Bound states of a network with seven attractive vertices and four leads

The wires are AB, BC, BK, CD, CE, DE, DF, FG, FH, FI, GI, HJ, JK of length 1. Half-infinite leads start at C, D, F and J. A continuous ψ has the energy ∫ψ′² + Σαψ(vertex)², with α = −3 at C, E, F and G; α = −2 at D, H and K; α = 0 at A, B and J; α = 2 at I. Count the levels λ = −κ² below the continuum, and bound them.

Bounds on λ and κ are rounded outwards (lower ones down, upper ones up), and for the supersolution κ coth κℓ is rounded down and κ/sinh κℓ up. Percentages and factors come from the printed bounds, and are rounded up.

For given vertex values, named after the vertices, the least energy is approached with ψ linear on the wires and nearly constant on the leads:

A² + 3B² + D² − E² + F² − G² + 4I² + 2J² − 2AB − 2BC − 2BK − 2CD − 2CE − 2DE − 2DF − 2FG − 2FH − 2FI − 2GI − 2HJ − 2JK
= (A − B)² + 2(B − C/2 − K/2)² − (E + C + D)² + (1/2)(C − K)² + 2(D − F/2)² − (K + J)² + 3(J − H/3)² − (1/3)(H + 3F)² + (7/2)(F − 2G/7 − 2I/7)² − (9/7)(G + I)² + 5I².

With four negative squares, there are exactly four negative levels.

Cutting every wire at its midpoint lowers all levels, and forcing ψ = 0 at a vertex's neighbours raises the lowest. Either way, each attractive vertex is left at the centre of a star, whose κ solves one equation.

vertex | cut star | pinned star
C | κ[1 + 3 tanh(κ/2)] = 3, κ ≤ 1.166 | unbound: Σ1/ℓ = 3 ≥ 3
D | κ[1 + 3 tanh(κ/2)] = 2, κ ≤ 0.889 | unbound: Σ1/ℓ = 3 ≥ 2
E, G | κ[2 tanh(κ/2)] = 3, κ ≤ 1.981 | κ[2 coth(κ)] = 3, κ ≥ 1.28
F | κ[1 + 4 tanh(κ/2)] = 3, κ ≤ 1.034 | unbound: Σ1/ℓ = 4 ≥ 3
H, K | κ[2 tanh(κ/2)] = 2, κ ≤ 1.544 | unbound: Σ1/ℓ = 2 ≥ 2

So −3.93 ≤ λ₁ ≤ −1.63.

For given vertex values, the least energy plus κ²∫ψ² is a quadratic form. Its matrix Q has the diagonal α + κ×(leads) + Σκ coth κℓ and the off-diagonals −κ/sinh κℓ. At κ = 1.51, (κ coth κℓ, κ/sinh κℓ) is (1.664, 0.702) for ℓ = 1. Rounded down and applied to (3, 6, 29, 24, 114, 10, 35, 7, 6, 2, 5), Q gives

A: 1.664×3 − 0.702×6 = 0.78
B: 4.992×6 − 0.702×(3 + 29 + 5) = 3.978
C: 3.502×29 − 0.702×(6 + 24 + 114) = 0.47
D: 4.502×24 − 0.702×(29 + 114 + 10) = 0.642
E: 0.328×114 − 0.702×(29 + 24) = 0.186
F: 5.166×10 − 0.702×(24 + 35 + 7 + 6) = 1.116
G: 0.328×35 − 0.702×(10 + 6) = 0.248
H: 1.328×7 − 0.702×(10 + 2) = 0.872
I: 5.328×6 − 0.702×(10 + 35) = 0.378
J: 4.838×2 − 0.702×(7 + 5) = 1.252
K: 1.328×5 − 0.702×(6 + 2) = 1.024

Such a positive vector with no negative row (a supersolution) makes Q positive semidefinite, so λ₁ ≥ −2.2801. In general Q has one negative pivot for each level below −κ². Take the pivots from A to K.

At κ = 1.506 they are 1.66, 4.69, 3.39, 4.35, 0.012, 3.50, 0.183, 1.07, 0.709, 3.99, 0.581, and at 1.505 the negative one is I's −0.21, so −2.2681 ≤ λ₁ ≤ −2.2650.
At κ = 1.456 they are 1.62, 4.55, 3.21, 4.17, −0.099, 5.06, 0.145, 1.07, 0.076, 1.51, 0.986, and at 1.455 the negative ones are E's −0.10 and I's −0.0032, so −2.1200 ≤ λ₂ ≤ −2.1170.
At κ = 0.982 they are 1.30, 3.35, 1.67, 2.45, −1.52, 3.03, −0.637, 0.455, 6.19, 1.96, 0.0017, and at 0.981 the negative ones are E's −1.5, G's −0.64 and K's −0.0016, so −0.9644 ≤ λ₃ ≤ −0.9623.
At κ = 0.693 they are 1.16, 2.73, 0.845, 1.15, −4.96, 2.06, −1.10, 0.051, 5.37, −14.1, 0.00085, and at 0.692 the negative ones are E's −5.0, G's −1.1, J's −15 and K's −0.0024, so −0.4803 ≤ λ₄ ≤ −0.4788.

Against those upper bounds, κ² of the deepest cut stars overstates the binding energies by at most 74%, 86%, a factor of 2.5 and a factor of 5.0, and the supersolution, with κ set just above the numerical ground state's, overstates the first by at most 0.67%.

With R the inverse of the zero-energy form's matrix, changing one α by −1/Rᵥᵥ makes that form singular, and a level passes through zero.

vertex | α | Rᵥᵥ | the count becomes
A | 0 | 11/9 | 5 for α < −9/11 ≈ −0.818
B | 0 | 2/9 | 5 for α < −9/2
C | −3 | 11/9 | 5 for α < −42/11 ≈ −3.82
D | −2 | 5/9 | 5 for α < −19/5
E | −3 | 1 | 5 for α < −4
F | −3 | 2/9 | 5 for α < −15/2
G | −3 | −26/45 | 3 for α ≥ −33/26 ≈ −1.27
H | −2 | −1 | 3 for α ≥ −1
I | 2 | 1/5 | 5 for α < −3
J | 0 | 2/9 | 5 for α < −9/2
K | −2 | −7/9 | 3 for α ≥ −5/7 ≈ −0.714